Casimir bounds for Cu₆ as a singly bridged pair of triangles

All 6 sites are Cu²⁺ (s = 1/2). H = Σ J Sᵢ·Sⱼ over 7 bonds (model values, cm⁻¹):
J = 100 on 3–4
J = 60 on 1–3, 2–3, 4–5, 4–6
J = 20 on 1–2, 5–6
Bound E₀, the lowest of its 64 energies, by splitting H into solvable pieces.

Bounds are rounded outwards (lower ones down, upper ones up). Gaps, the slack and its shares come from the printed numbers.

If H is a sum of pieces, E₀ is at least the sum of their lowest eigenvalues. S(A) sums the spins on the sites A, so S(A)² = Σ s(s+1) + 2Σ Sᵢ·Sⱼ. Two such spins of sizes a and b, coupled to c (written a ⊗ b → c), have S(A)·S(B) = [c(c+1) − a(a+1) − b(b+1)]/2. Images are under the 8 symmetries generated by (5 6), (1 2) and (1 5)(2 6)(3 4).

Minimizing each bond, E₀ ≥ −2×20×(1/2)×(1/2 + 1) − 4×60×(1/2)×(1/2 + 1) − 100×(1/2)×(1/2 + 1) = −285. That would need S₃·S(1,2,4) = −3×0.75 = −2.25, below its minimum −1.25.

A star is a site with some of its neighbours. A linear program shares the couplings among stars:
  50 S₃·S(1,2,4) ≥ −50×(1/2)×(3/2 + 1) = −62.5; likewise S₄·S(3,5,6)
  10 S₁·S(2,3) ≥ −10×(1/2)×(1 + 1) = −10; likewise S₂·S(1,3), S₅·S(4,6) and S₆·S(4,5)
Pairs in several pieces get their full J: 2×10 = 20 on 1–2; 50 + 10 = 60 on 1–3; 2×50 = 100 on 3–4 (and pairs equivalent by symmetry). So E₀ ≥ −2×62.5 − 4×10 = −165. No weights do better: ⟨Sᵢ·Sⱼ⟩ = −0.5 on 1–2, 1–3, 2–3, 4–5, 4–6, 5–6; −0.25 on 3–4 obeys all such inequalities at this energy. But it makes S(1,2,3)² = 2.25 + 2×(−3×0.5) = −0.75, below its minimum 0.75.

Adding triangles:
  30 S₃·S(1,2,4) ≥ −30×(1/2)×(3/2 + 1) = −37.5; likewise S₄·S(3,5,6)
  10 S(1,2,3)² ≥ 10×(1/2)×(3/2) = 7.5; likewise S(4,5,6)²
  10 S₃·S(1,4) ≥ −10×(1/2)×(1 + 1) = −10; likewise S₃·S(2,4), S₄·S(3,5) and S₄·S(3,6)
Pairs in several pieces get their full J: 30 + 20 + 10 = 60 on 1–3; 2×30 + 4×10 = 100 on 3–4 (and pairs equivalent by symmetry). Subtract the squares' s(s+1) terms, 60×0.75 = 45. So E₀ ≥ −2×37.5 + 2×7.5 − 4×10 − 45 = −145.

S(A)², S(B)² and S(A)·S(B) commute, so mixed pieces are solvable too, bonded or not:
  50 S₃·S(1,2,4) + 5 S(1,2,4)² is least at 1/2 ⊗ 3/2 → 1: 50×(−1.25) + 5×3.75 = −43.75 [2 images]
  5 S(1,2,3)² ≥ 5×(1/2)×(3/2) = 3.75; likewise S(4,5,6)²
  −10 S₁·S₄ ≥ −10×(1/2)×(1/2) = −2.5; likewise S₂·S₄, S₃·S₅ and S₃·S₆
Pairs in several pieces get their full J: 2×10 = 20 on 1–2; 50 + 10 = 60 on 1–3; 10 − 10 = 0 on 1–4; 2×50 = 100 on 3–4 (and pairs equivalent by symmetry). Subtract the squares' s(s+1) terms, 60×0.75 = 45. So E₀ ≥ −2×43.75 + 2×3.75 − 4×2.5 − 45 = −135.

Any state's mean energy bounds E₀ from above. A collinear state with 3, 5, 6 down frustrates 1–2, 5–6 and gives −25 − 4×15 + 2×5 = −75. In a coupled state Sᵢ acts as gᵢS(A) (projection theorem), with g = 1 at first. Joining A to B adds the energy K times the product S(A)·S(B), where K = Σ J gᵢgⱼ over the bonds between them:
  Align S(1,2,4) to 3/2: g = 1/3, inner bonds 20×0.25 = 5.
  Align S(3,5,6) to 3/2: g = 1/3, inner bonds 20×0.25 = 5.
  S(1,2,4) with S(3,5,6), 3/2 ⊗ 3/2 → 0: product (0 − 3.75 − 3.75)/2 = −3.75, K = 4×60×(1/3)×(1/3) + 100×(1/3)×(1/3) = 340/9, energy −425/3.
So E₀ ≤ 2×5 − 425/3 = −395/3, with S = 0.

method | certified E₀ | relative gap to −132.1779
7 bonds | ≥ −285.00 | 116%
+ 12 stars | ≥ −165.00 | 25%
+ 2 triangles | ≥ −145.00 | 9.7%
8 pieces as above | ≥ −135.00 | 2.1%
SDP, ⟨O†O⟩ ≥ 0 for O linear in the spins (5 moments, <0.1 s) | ≥ −225.01 | 70%
SDP, O quadratic (16 moments, <0.1 s) | ≥ −132.1780 | <0.001%
collinear | ≤ −75.00 | 43%
coupled | ≤ −131.66 | 0.39%
diagonalization (blocks ≤ 9, <0.1 s) | −132.1780 to −132.1779 | 0

Uncertified ⟨Sᵢ·Sⱼ⟩, averaged over images, in the ground state (coupled state in brackets): 0.250 (0.250) on 1–2, −0.440 (−0.417) on 1–3, −0.365 (−0.417) on 3–4. The last split's slack, −132.1779 + 135 = 2.8221, divides among its pieces by how far their means in that state (from unrounded correlations) exceed their minima:
piece | mean | minimum | share with images
5 S(1,2,3)² | 4.94 | 3.75 | 84%
50 S₃·S(1,2,4) + 5 S(1,2,4)² | −43.574 | −43.75 | 12%
−10 S₁·S₄ | −2.478 | −2.5 | 3%
Rounding makes the shares total 99%.

Diagonalization finds S = 0 for the ground state. It puts other total spins, led by 1, above −123.76, so at least 8.4179 cm⁻¹ higher.